Seven spin-polarized electrons in a three-dimensional parabolic dot

N = 7 spin-polarized electrons have H = Σ½(pᵢ² + rᵢ²) + ΣV(rᵢⱼ) on ℝ³, in oscillator units, with V = 0.25/r for each of 21 pair distances r. This is Hooke's atom with ω = 16 in atomic units. E is the ground-state energy.

Bounds are rounded outwards (lower ones down, upper ones up), and the constants in the Onsager bound in the safe direction. Gaps come from the printed numbers.

Filling shells gives 1 × 1.5 + 3 × 2.5 + 3 × 3.5 = 19.5 for V = 0, of which 18 is internal. Keeping fractions x of the internal kinetic energy and y of the trap leaves 18√(xy).

Tangent: convexity in r² gives 1/r ≥ 3/(2 × 2.5) − r²/(2 × 2.5³). Over 21 pairs that uses 7 × 0.25/2.5³ = 0.11200 of the trap, so E ≥ 1.5 + 18√0.88800 + 7.875/2.5, at least 21.61.

Pairs: give them 0.02 of the kinetic energy and 0.13 of the trap, as 0.04p²/7 + 0.13r²/14 + 0.25/r each. Its levels are certified to be at least 0.1725 in odd states. So E ≥ 1.5 + 18√(0.98 × 0.87) + 21 × 0.1725 ≥ 21.74. Giving them everything, as Hall and Post do, yields 19.21.

Onsager: centre a countercharge 7 on the centre of mass, ρ = 0, filling a ball of radius 2.5. Its potential is at least 10.5(1 − ρ²/18.75)/2.5, and its self-energy is 29.4/2.5. Spreading each electron in a ball of radius 2.5/∛7 costs at most 0.9∛7/2.5. As field energy is positive, ΣV + 0.11200 × ½Σρᵢ² ≥ 0.25 × (17.640 − 4.821) up to rounding, so E ≥ 1.5 + 18√0.88800 + 3.204, at least 21.66.

From above, average the C(6, 3) determinants of least quanta at internal frequency Ω. By relative quanta q, with 1/r in units of √(Ω/2π):
q | pairs | ⟨1/r⟩ | product
1 | 63/4 | 4/3 | 21.000
3 | 21/4 | 1 | 5.250
The sum is 26.250, so the energy is 1.5 + 9(Ω + 1/Ω) + 2.618√Ω, and Ω = 0.93 gives E ≤ 22.08.

Relative to the shift 22.08 − 19.5, the gaps are 18% for the tangent, 13% for pairs and 16% for Onsager, so 21.74 ≤ E ≤ 22.08.

For other N:
N | free | tangent point | tangent bound | radius | Onsager | Ω | upper
3 | 6.5 | 2.25 | 6.83 | 2.35 | 6.80 | 0.96 | 6.90
6 | 16 | 2.45 | 17.53 | 2.45 | 17.54 | 0.94 | 17.87
8 | 23 | 2.55 | 25.77 | 2.55 | 25.89 | 0.93 | 26.40
14 | 48 | 2.8 | 56.31 | 2.7 | 57.18 | 0.9 | 58.31